Density-matrix conditions for a seven-site cluster with 13 bonds in the Hubbard model

The seven sites have one orbital each, and the 13 bonds are 1–2–…–7, 1–5, 1–6, 2–6, 3–6, 4–6, 4–7 and 5–7. The Hamiltonian is H = −t Σ hᵢⱼ + U Σ nᵢ↑nᵢ↓, where hᵢⱼ = Σσ (c†ᵢσ cⱼσ + h.c.) hops along a bond. Here t = 1 and U = 4, so energies are in units of t.

We bound E₀, the lowest energy of this finite lattice model with seven electrons and any spin, by minimizing ⟨H⟩ under conditions that every two-electron density matrix obeys. The dual solutions are verified in interval arithmetic.

Bounds are rounded outwards (lower ones down, upper ones up, after a tiny safety margin that can shift even round values). Gaps, gains and their percentages come from the printed numbers.

The one-electron levels are −3.921, −1.190, −0.618, 0.779, 1.509, 1.618 and 1.823, so seven free electrons leave an open shell, with one in the orbital at 0.779. The best determinant found gives E₀ ≤ −4.192 and a Lanczos vector of spin 1/2 over 1225 determinants gives E₀ ≤ −5.173, a correlation energy of 0.981.

Averaged over spin rotations and the symmetry (1↔3, 4↔5), the one- and two-electron density matrices have 365 distinct entries, which fix ⟨H⟩ and are tied by ⟨Σnᵢ⟩ = 7 and ⟨c†c(Σnᵢ − 7)⟩ = 0. Condition D asks for ⟨A†A⟩ ≥ 0 for every combination A of products cc, which gives blocks of 28 singlet and 21 triplet pairs. Alone, it lets all 21 electron pairs take the ground state of two electrons with the one-body terms divided by 6. That energy is at least −1.1214 for a singlet and −0.8519 for a triplet, so E₀ ≥ 21×(−1.1214) = −23.5494. This puts 6.36 electrons in one orbital.

Q does the same for c†c†, and G for c†c less a constant, with 49 charge and 49 spin operators. T1 and T2 ask for ⟨A†A + AA†⟩ ≥ 0 with A made of ccc or of c†cc, in which three-electron terms cancel; T2 has 343 spin-½ and 147 spin-3/2 operators. Symmetry splits the blocks further.

conditions | largest block | seconds | E₀ ≥ | gap/correlation energy
DQ | 18 | 0.1 | −6.954 | 182%
DG | 29 | 0.2 | −5.988 | 83%
DQG | 29 | 0.2 | −5.896 | 74%
DQG + T1 | 60 | 0.5 | −5.526 | 36%
DQG + T2 terms within a bond | 50 | 0.3 | −5.850 | 69%
DQG + T2 terms on any two sites | 77 | 0.4 | −5.687 | 52%
DQG + T1 + T2 | 185 | 4.2 | −5.397 | 23%
DQG at Sᶻ = ½, without the spin average | 57 | 1.6 | −5.725 | 56%

The optima found violate the missing conditions by these lowest eigenvalues, for A with a unit vector of coefficients over distinct products of spin orbitals.

optimum | Q (singlet, triplet) | G (charge, spin) | T1 (spin ½, 3/2) | T2 (spin ½, 3/2)
D | −2.3, −2.3 | −2.3, −16 | −2.4, −2.4 | −16, −16
DQ | imposed | −0.27, −0.36 | −0.14, −0.095 | −0.42, −0.41
DG | −0.034, −0.020 | imposed | −0.081, −0.041 | −0.11, −0.070
DQG | imposed | imposed | −0.084, −0.029 | −0.12, −0.076
DQG + T1 | imposed | imposed | imposed | −0.018, −0.025

A most violated T2 operator at the DQG optimum has 0.3%, 59.5% and 40.2% of its weight on one, two and three sites. Of the 0.499 that T1 and T2 gain together, T1 alone brings 74% and T2 within bonds 9%. Taking one block out of DQG lowers its unrounded bound by 0.232 for G's spin block, 0.102 for D's singlets, 0.073 for Q's singlets, 0.046 for G's charge block and 0.009 for Q's triplets, and by under 0.001 for D's triplets. Some of the uncertified optimal moments compare with the symmetry-averaged trial state's as follows.

moment | DQ | DQG | all five | trial state
⟨n₁⟩ | 1.039 | 1.044 | 1.039 | 1.040
⟨n₂⟩ | 0.994 | 1.000 | 0.998 | 1.003
⟨n₄⟩ | 1.012 | 1.012 | 1.017 | 1.028
⟨n₆⟩ | 0.902 | 0.854 | 0.869 | 0.807
⟨n₇⟩ | 1.003 | 1.033 | 1.022 | 1.056
⟨n₁↑n₁↓⟩ | 0.093 | 0.130 | 0.145 | 0.161
⟨n₂↑n₂↓⟩ | 0.072 | 0.109 | 0.126 | 0.145
⟨n₄↑n₄↓⟩ | 0.079 | 0.111 | 0.132 | 0.155
⟨n₆↑n₆↓⟩ | 0.047 | 0.065 | 0.091 | 0.099
⟨n₇↑n₇↓⟩ | 0.060 | 0.091 | 0.111 | 0.127
⟨h₁₂⟩ | 0.814 | 0.794 | 0.809 | 0.799
⟨h₁₅⟩ | 1.011 | 0.918 | 0.933 | 0.954
⟨h₁₆⟩ | 0.565 | 0.623 | 0.617 | 0.677
⟨h₂₆⟩ | 0.895 | 0.842 | 0.819 | 0.920
⟨h₄₅⟩ | 0.576 | 0.649 | 0.624 | 0.707
⟨S₁·S₂⟩ | −0.296 | −0.147 | −0.145 | −0.112
⟨S₁·S₅⟩ | −0.458 | −0.210 | −0.216 | −0.193
⟨S₁·S₆⟩ | −0.122 | −0.076 | −0.076 | −0.072
⟨S₂·S₆⟩ | −0.345 | −0.166 | −0.146 | −0.156
natural occupation 3 | 1.826 | 1.776 | 1.753 | 1.794
natural occupation 4 | 0.888 | 0.922 | 0.891 | 0.981
natural occupation 5 | 0.208 | 0.223 | 0.251 | 0.178

As U varies, the first three rungs give these lower bounds.

U | best determinant | trial spin | E₀ ≤ | DQ | DG | DQG | last gap/correlation energy
−4 | −18.135 | 1/2 | −19.017 | −84.001 | −20.332 | −20.202 | 134%
1 | −8.956 | 1/2 | −9.031 | −9.272 | −9.106 | −9.090 | 79%
2 | −7.264 | 1/2 | −7.563 | −8.283 | −7.830 | −7.785 | 74%
4 | −4.192 | 1/2 | −5.173 | −6.954 | −5.988 | −5.896 | 74%
8 | −2.239 | 1/2 | −2.802 | −5.435 | −3.988 | −3.868 | 189%
16 | −1.126 | 1/2 | −1.499 | −3.893 | −2.341 | −2.245 | 200%